Quenched free energy of a disordered three-state Potts ladder

Each site of an infinite two-leg ladder has one of three colours. A step adds a rung, with weight u if its colours agree or v if not, times x for each leg along which the colour repeats. Steps are independently of type A with (u, v) = (1, 5) or B with (u, v) = (5, 1), with probabilities 3/4 and 1/4, and x = 3 throughout. Bound γ = lim ⟨ln Z⟩/N = −βf per step.

Bounds are rounded outwards (lower ones down, upper ones up), as are the least and greatest ratios below. Gaps come from the printed numbers.

The state is the last rung, alike or unlike. From the old state (row) to the new (column), the transfer matrices are A = [11 70; 7 90] and B = [55 14; 35 18].

By Jensen, averaging Z itself bounds γ from above: (3/4)A + (1/4)B = [22 56; 14 72] has the characteristic polynomial λ² − 94λ + 800 and top eigenvalue 47 + √1409 ≈ 84.5366, so γ ≤ 4.4372. Multiplying each type's matrix by some c > 0 only adds ⟨ln c⟩ to γ, but can improve this annealed bound (Morita). Annealing shifts the types' frequencies to 0.844 and 0.156, and c = (3, 5) counters that. It gives [187 350; 119 450]/2, with eigenvalue (637 + √235769)/4 ≈ 280.6401, and subtracting (3/4) ln 3 + (1/4) ln 5 leaves γ ≤ 4.4108. Such weights on runs of 2, 3 and 4 steps give 4.409401, 4.4093909 and 4.4093908. From below, ln Z is convex in the entries' logarithms, so each entry may be replaced by its geometric mean: [16.4488 46.8118; 10.4674 60.1866] has eigenvalue 69.4344, and γ ≥ 4.2403.

End the product of matrices with the column e = (1, 1), which doesn't change γ. A step M after the k steps W multiplies Z by a weighted mean of the ratios of WMe's components to We's, whatever came earlier. So the mean logarithms of the least and greatest ratio bound γ.
k = 0: Ae = (81, 97): 81 to 97; Be = (69, 53): 53 to 69. So (3/4) ln 81 + (1/4) ln 53 ≤ γ ≤ (3/4) ln 97 + (1/4) ln 69, or 4.288 ≤ γ ≤ 4.490.
k = 1: AAe = (7681, 9297): 7681/81 to 9297/97; ABe = (4469, 5253): 5253/97 to 4469/81; BAe = (5813, 4581): 5813/69 to 4581/53; BBe = (4537, 3369): 3369/53 to 4537/69. So (9/16) ln(7681/81) + (3/16) ln(5253/97) + (3/16) ln(5813/69) + (1/16) ln(3369/53) ≤ γ ≤ (9/16) ln(9297/97) + (3/16) ln(4469/81) + (3/16) ln(4581/53) + (1/16) ln(4537/69), or 4.399 ≤ γ ≤ 4.417.
k = 2: AAAe = (735281, 890497): 95.727 to 95.784; AABe = (416869, 504053): 54.216 to 54.273; ABAe = (384613, 452981): 86.062 to 86.233; ABBe = (285737, 334969): 63.767 to 63.938; BAAe = (552613, 436181): 95.065 to 95.216; BABe = (319337, 250969): 54.784 to 54.935; BBAe = (383849, 285913): 84.604 to 84.866; BBBe = (296701, 219437): 65.134 to 65.396. The unrounded ratios give 4.4086 ≤ γ ≤ 4.4100.
k = 3: AAAAe = (70422881, 85291697): 95.776 to 95.780; AAABe = (39869269, 48282853): 54.220 to 54.224; AABAe = (35939413, 43460581): 86.212 to 86.223; AABBe = (26590937, 32147369): 63.777 to 63.788; ABAAe = (36611413, 43124581): 95.190 to 95.202; ABABe = (21080537, 24822569): 54.798 to 54.810; ABBAe = (24236249, 28419113): 84.820 to 84.842; ABBBe = (18624301, 21826237): 65.158 to 65.180; BAAAe = (52907413, 41763781): 95.740 to 95.749; BAABe = (29984537, 23663369): 54.251 to 54.260; BABAe = (27495449, 21615113): 86.101 to 86.127; BABBe = (20405101, 16030237): 63.873 to 63.899; BBAAe = (36500249, 27192713): 95.090 to 95.109; BBABe = (21077101, 15694237): 54.891 to 54.910; BBBAe = (25114477, 18581149): 84.645 to 84.677; BBBBe = (19390673, 14334401): 65.323 to 65.355. The unrounded ratios give 4.40932 ≤ γ ≤ 4.40944.

Gaps are relative to the plain annealed bound's excess over the last row's midpoint, 0.0278.
k | sequences | γ ≥ | γ ≤ | gap | time
3 | 16 | 4.40932 | 4.40944 | 0.43% | <0.01 s
4 | 32 | 4.4093853 | 4.4093946 | 0.033% | <0.01 s
5 | 64 | 4.40939029 | 4.40939106 | 0.0028% | <0.01 s

The periodic chain AABA grows at 4.3919 per step, below γ. Long pure stretches, with eigenvalues (101 + √8201)/2 and (73 + √3329)/2, give 4.4665, above γ.